Delsarte–Yudin bounds for 44 particles on the sphere S⁷ with the double-Gaussian potential exp(−r²) − 0.25 exp(−0.25r²)

N = 44 classical particles lie on the unit sphere in ℝ⁸, and r is the chord between two. The energy E sums exp(−r²) − 0.25 exp(−0.25r²) over all 946 pairs, and E₀ is its minimum. Particles may coincide.

Bounds are rounded outwards (lower ones down, upper ones up). Gaps and the slack on the trial come from the printed bounds.

Write exp(−r²) − 0.25 exp(−0.25r²) as f(t), with t = x·y = 1 − r²/2. The zonal polynomials of S⁷ are P₁ = t, P₂ = (8t² − 1)/7, P₃ = (10t³ − 3t)/7, P₄ = (40t⁴ − 20t² + 1)/21, P₅ = (56t⁵ − 40t³ + 5t)/21, … By the addition theorem, each structure factor S_k = 1 + (1/22) Σ_pairs P_k(t) is a sum of squares. For h = Σ c_k P_k,
E = 968 c₀ − 22 h(1) + Σ_pairs (f − h) + 22 Σ_(k≥1) c_k S_k,
so E₀ ≥ 968 c₀ − 22 h(1) if h ≤ f and c₁, c₂, … ≥ 0. Numerically f = 0.0187 + 0.253 P₁ + 0.262 P₂ + 0.143 P₃ + 0.0534 P₄ + 0.0151 P₅ + 0.00343 P₆ + 0.000647 P₇ + 0.000104 P₈ + … No coefficient with 1 ≤ k ≤ 20 is below −10⁻⁵.

Linear programs find h, and interval arithmetic proves h ≤ f. The dual optimum (uncertified) gives a particle w partners at each contact point t, and its first negative S_k shows the least degree worth trying next.
degree | t (w) with w ≥ 0.01 | f(t) | lower bound | next S_k ≤ −0.002 (k ≤ 14) | seconds
1 | −0.023 (43) | −0.021 | −19.6 | S₂ = −5.1 | 0.06
2 | −1 (4.2), 0.083 (38.8) | −0.074, 0.002 | −5.33 | S₃ = −4.6 | 0.06
3 | −0.432 (16.5), 0.232 (26.5) | −0.065, 0.045 | 2.443 | – | 0.05

The best of 300 descents has, numerically, 9 kinds of site, with t from −0.541 to 0.424. Its S_k start 2×10⁻⁷, 0.00036, 0.013, 0.18, 1.9, 1.4, 0.47, 0.87. Its verified energy gives 2.443 ≤ E₀ ≤ 2.655. Random positions average 17.72, so the correlation energy (the amount that the upper bound saves) is 15.07. Relative to the correlation energy, the gap is 148% at degree 1, 53% at 2 and 1.4% at 3.

A short certificate is exactly
h = 0.01609 + 0.2431 P₁ + 0.2323 P₂ + 0.1059 P₃,
with h ≤ f proved on 12 subintervals. It has h(1) = 0.59739 against f(1) = 0.75, so E₀ ≥ 2.432. Its slack on the trial is 0.223. From unrounded values, the S_k supply 14.7% of that, including S₃ (13.9%). The table shares out the rest, assigning the trial's pairs to the nearest local minimum of f − h.
t | P₁, P₂, P₃ | f | h | pairs | share of slack
−0.431 | −0.431, 0.069, 0.07 | −0.06508 | −0.06511 | 350 | 23.8%
0.232 | 0.232, −0.081, −0.082 | 0.04496 | 0.04495 | 596 | 61.5%

The same h gives E₀ ≥ 0.008045N² − 0.298695N for every N.
N | lower | upper
42 | 1.646 | 1.816
43 | 2.031 | 2.232
44 | 2.432 | 2.655
45 | 2.849 | 3.110
46 | 3.283 | 3.579